A ring of 17 squares around 1/4 of a flux quantum

· A B C D ·
· E F ○ G ·
· H I ○ J K
L M N O P ·
Q · · · · ·

A flux f = 1/4 threads the hole ○, and the lettered unit squares are field-free, with Neumann walls. Bound the lowest eigenvalue λ₁ of the continuum magnetic Laplacian.

Bounds, including those on the difference between two levels, are rounded outwards (lower ones down, upper ones up). Gaps and that difference come from the printed bounds.

For an upper bound, let ψ have constant modulus, and let its phase change only across the strips from the hole to the outside: C, G and O of length 1; EF, HI and JK of length 2. They add like resistors, to Σ1/length = 9/2, so λ₁ ≤ (π/2)²/(17×9/2) ≤ 0.0323.

From below, split ψ into its means on the squares and a remainder, which costs at least π². That gives 1/λ₁ ≤ 1/a + 1/π², where a is the lowest level of the squares' graph Laplacian, with the phase π/2 on NO. Less 0.0157, that matrix has these Gaussian pivots:

square | neighbours | diagonal | pivot
A | B E | 1.9843 | 1.984
B | A C F | 2.9843 | 2.480
C | B D | 1.9843 | 1.581
D | C G | 1.9843 | 1.352
E | A F H | 2.9843 | 2.340
F | B E I | 2.9843 | 1.731
G | D J | 1.9843 | 1.207
H | E I M | 2.9843 | 2.373
I | F H N | 2.9843 | 1.646
J | G K P | 2.9843 | 2.135
K | J | 0.9843 | 0.516
L | M Q | 1.9843 | 1.984
M | H L N | 2.9843 | 1.860
N | I M O | 2.9843 | 1.388
O | N P | 1.9843 | 1.264
P | J O | 1.9843 | 0.268
Q | L | 0.9843 | 0.00096

All 17 are positive, so a > 0.0157 and λ₁ ≥ 0.0156. On Crouzeix–Raviart triangles of diameter h:

h | edges | Liu's bound | linear Ritz | gap/Ritz | time
1 | 116 | 0.0173 | 0.0219 | 21% | 10 ms
1/2 | 436 | 0.0184 | 0.0203 | 9.4% | 20 ms
1/4 | 1688 | 0.01892 | 0.01965 | 3.7% | 40 ms
1/8 | 6640 | 0.01912 | 0.01942 | 1.5% | 0.2 s

Given Liu's bound on a higher level, Lehmann–Goerisch with quartic elements encloses two.

f | graph bound | given | λ₁ | λ₂ | strips' bound
1/12 | 0.00180 | λ₃ ≥ 0.368 | 0.002214 to 0.002215 | 0.2143 to 0.2145 | π²/2754 ≤ 0.00359
1/6 | 0.00716 | λ₃ ≥ 0.369 | 0.008757 to 0.008758 | 0.1977 to 0.1978 | 2π²/1377 ≤ 0.0144
1/4 | 0.0156 | λ₃ ≥ 0.37 | 0.01926 to 0.01928 | 0.1747 to 0.1748 | π²/306 ≤ 0.0323
1/3 | 0.0267 | λ₃ ≥ 0.37 | 0.03285 to 0.03286 | 0.1499 to 0.1500 | 8π²/1377 ≤ 0.0574
5/12 | 0.0381 | λ₃ ≥ 0.37 | 0.04702 to 0.04703 | 0.1281 to 0.1282 | 25π²/2754 ≤ 0.0896
1/2 | 0.0441 | λ₃ ≥ 0.371 | 0.05433 to 0.05434 | 0.1181 to 0.1182 | 2π²/153 ≤ 0.130

At f = 1/2 they avoid crossing by 0.0637 to 0.0639, and the lower quartic state has these probabilities, in percent and uncertified:

   ·  7.6  6.0  3.0  1.0    ·
   ·  8.2  7.4    ○  0.1    ·
   ·  9.1  8.1    ○  0.6  0.6
11.7  9.9  7.6  4.4  2.1    ·
12.6    ·    ·    ·    ·    ·